Choosing moments to bound the energy of a C₁₈H₁₄ hydrocarbon with three hexagons in the Hubbard model

The molecule is C₁₈H₁₄, with the SMILES C=C1C=CC(=CC2=CC3=CC=CC=C3C=C2)C=C1. Its 18 carbons, numbered in that order, have one π orbital each, and the 20 bonds are 1–2–…–16, 17–18, 2–18, 5–17, 7–16 and 9–14. The Hamiltonian is H = −Σ tᵢⱼhᵢⱼ + U Σ nᵢ↑nᵢ↓, where hᵢⱼ = Σσ (c†ᵢσ cⱼσ + h.c.) hops along a bond. The hopping tᵢⱼ is 1.1 on 1–2, 3–4, 5–6 and 17–18, 0.9 on 2–3, 2–18, 4–5, 5–17 and 6–7, and 1 on the other bonds, with U = 1.5.

E₀ is the lowest energy of this finite lattice model with 18 π electrons. Which of 11 families of constraints raise a lower bound on it most cheaply?

Bounds are rounded outwards (lower ones down, upper ones up). Unless stated otherwise, gaps and percentages come from the printed numbers.

The Hückel levels are ±2.349, ±2.151, ±1.773, ±1.438, ±1.294, ±1.100, ±1.045, ±0.667 and ±0.344, so 18 free electrons close a shell below a gap of 0.688, at a total of −24.32. With the interaction, the best determinant found gives E₀ ≤ −17.568, and a matrix-product state of bond dimension 200 gives E₀ ≤ −18.289. Their difference, 0.721, serves as the correlation energy.

A ground state makes the matrix ⟨A†B⟩ positive semidefinite for A, B in any list of operators, and has ⟨A†(Σnᵢ − 18)⟩ = 0, so the least ⟨H⟩ under these conditions is a lower bound. The first list has 1, cᵢσ, nᵢ, nᵢ↑nᵢ↓, cᵢ↑cᵢ↓, the spins Sᵢ and their adjoints. Averaging over spin rotations, particle–hole conjugation and the symmetry (3↔18, 4↔17) leaves 573 unknown moments, and the bound is −24.319, which up to rounding is no better than dropping the interaction. No state has the optimal moments found. They make atom 2 empty, single and double with probabilities p₀ = 0.000, p₁ = 1.000 and p₂ = 0.000, for which Cauchy–Schwarz limits √(⟨h₁₂⟩² + ⟨h₂₃⟩² + ⟨h₂,₁₈⟩²) to √(8p₁)(√p₀ + √p₂) = 0.00, yet they have √(1.642² + 0.789² + 0.789²) = 1.99.

At atom 2 the equations of motion are
  [c₂↑, H] = −1.1c₁↑ − 0.9c₃↑ − 0.9c₁₈↑ + 1.5n₂↓c₂↑,
  [n₂↓c₂↑, H] = 1.5n₂↓c₂↑ − 1.1(n₂↓c₁↑ − S⁻₂c₁↓ + c†₁↓c₂↑c₂↓) − 0.9(n₂↓c₃↑ − S⁻₂c₃↓ + c†₃↓c₂↑c₂↓) − 0.9(n₂↓c₁₈↑ − S⁻₂c₁₈↓ + c†₁₈↓c₂↑c₂↓).
They suggest some of these 11 candidates, each taken together with adjoints, spin-rotated images and i ↔ j:
- Hubbard operators: nᵢ↓cᵢ↑ on the 18 atoms
- hops: Σσ c†ᵢσ cⱼσ on the 20 bonds
- spin-flip hops: c†ᵢ↑cⱼ↓ on the 20 bonds
- spin-dressed electrons: Sᶻᵢcⱼ↑ + S⁻ᵢcⱼ↓ on the 20 bonds
- pair-dressed holes: c†ⱼ↓cᵢ↑cᵢ↓ on the 20 bonds
- electron triples: cᵢ↑cᵢ↓cⱼ↑ on the 20 bonds
- assisted hops: Σσ (nᵢ,−σ − ½)c†ᵢσ cⱼσ on the 20 bonds
- distant spin dressings: Sᶻᵢcₖ↑ + S⁻ᵢcₖ↓ on the 27 pairs i, k two bonds apart
- distant hops: c†ᵢσ cₖσ′ on the 27 pairs i, k two bonds apart
- two-site density matrices: ρ ⪰ 0 on the 20 bonds
- three-site density matrices: ρ ⪰ 0 on the 27 connected triples

Each round tries every candidate left. The table gives the share of the remaining gap that it closes, and in brackets the moments that it adds. Of those that close at least 2% and a third of the round's largest share, the best per added moment is kept. A row ends when its family is kept. We stop after four rounds. Figures for sets whose bounds aren't printed use unrounded values.

candidate | round 1 | round 2 | round 3 | round 4
Hubbard operators | 92% (179) | 89% (162)
hops | 40% (528) | 21% (528) | 0% (528) | 0% (528)
spin-flip hops | 5% (284) | 16% (284) | 0% (284) | 3% (284)
spin-dressed electrons | 0% (521) | 47% (504) | 53% (748)
pair-dressed holes | 48% (483) | 24% (483) | 10% (727) | 9% (1245)
electron triples | 0% (321) | 5% (304) | 0% (304) | 0% (304)
assisted hops | 39% (1591) | 23% (1574) | 0% (1574) | 0% (1574)
distant spin dressings | 0% (781) | 10% (781) | 33% (1099) | 41% (1789)
distant hops | 0% (1573) | 6% (1573) | 0% (1529) | 1% (1450)
two-site density matrices | 33% (17)
three-site density matrices | 64% (819) | 47% (802) | 9% (758) | 10% (647)

round | added | moments | largest block | seconds for the kept set | E₀ ≥ | gap/correlation energy
1 | two-site density matrices | 590 | 17 | 0.7 | −22.359 | 564%
2 | Hubbard operators | 752 | 32 | 0.7 | −18.756 | 65%
3 | spin-dressed electrons | 1500 | 66 | 1.9 | −18.508 | 30%
4 | distant spin dressings | 3289 | 110 | 18 | −18.419 | 18%

The spin-dressed electrons work together with the two-site density matrices: they raise the bound by under 0.001 in round 1, but by 1.906 in round 2. Once the Hubbard operators are in, the gain from spin-dressed electrons falls from 1.906 to 0.248. Leaving one family out of the final set multiplies its gap by 1.00 (two-site density matrices), 16 (Hubbard operators), 2.4 (spin-dressed electrons) and 1.68 (distant spin dressings).

Here are some uncertified moments of the optima found, beside the symmetry-averaged trial state's. Spin correlations are left out where the energy needn't fix them yet.

moment | round 1 | round 2 | round 4 | trial state
⟨n₁↑n₁↓⟩ | 0.062 | 0.125 | 0.160 | 0.171
⟨n₂↑n₂↓⟩ | 0.062 | 0.186 | 0.198 | 0.201
⟨n₃↑n₃↓⟩ | 0.085 | 0.165 | 0.185 | 0.190
⟨n₄↑n₄↓⟩ | 0.085 | 0.169 | 0.186 | 0.191
⟨n₅↑n₅↓⟩ | 0.049 | 0.178 | 0.197 | 0.204
⟨n₆↑n₆↓⟩ | 0.049 | 0.145 | 0.178 | 0.189
⟨n₇↑n₇↓⟩ | 0.047 | 0.183 | 0.201 | 0.208
⟨h₁₂⟩ | 1.319 | 1.497 | 1.550 | 1.586
⟨h₂₃⟩ | 1.045 | 0.827 | 0.782 | 0.758
⟨h₃₄⟩ | 1.500 | 1.568 | 1.630 | 1.649
⟨h₄₅⟩ | 1.069 | 0.864 | 0.808 | 0.786
⟨h₅₆⟩ | 1.185 | 1.346 | 1.435 | 1.477
⟨h₆₇⟩ | 1.016 | 0.874 | 0.829 | 0.785
⟨h₇₈⟩ | 1.168 | 1.208 | 1.257 | 1.292
⟨S₁·S₂⟩ | – | – | −0.337 | −0.342
⟨S₂·S₃⟩ | – | – | −0.087 | −0.075
⟨S₃·S₄⟩ | – | – | −0.359 | −0.363
⟨S₄·S₅⟩ | – | – | −0.094 | −0.080
⟨S₅·S₆⟩ | – | – | −0.285 | −0.288
⟨S₆·S₇⟩ | – | – | −0.100 | −0.078

With the multipliers checked in interval arithmetic, the families kept give −18.419 ≤ E₀ ≤ −18.289. For other values of U, here is the bracket with the first list and Hubbard operators, and the share of it that one more family closes. Families that would need 1800 moments or more in the original model are left out.

U | 1 | 2 | 4 | 8 | 16
E₀ ≤ | −20.136 | −16.599 | −11.422 | −6.480 | −3.371
E₀ ≥ | −20.369 | −17.336 | −13.078 | −8.433 | −4.726
hops | 0% | 0% | 0% | 0% | 0%
spin-flip hops | 0% | 0% | 0% | 0% | 0%
spin-dressed electrons | 50% | 54% | 52% | 53% | 56%
pair-dressed holes | 10% | 8% | 7% | 5% | 2%
electron triples | 0% | 0% | 0% | 0% | 0%
two-site density matrices | 0% | 0% | 0% | 0% | 0%
three-site density matrices | 7% | 10% | 17% | 29% | 42%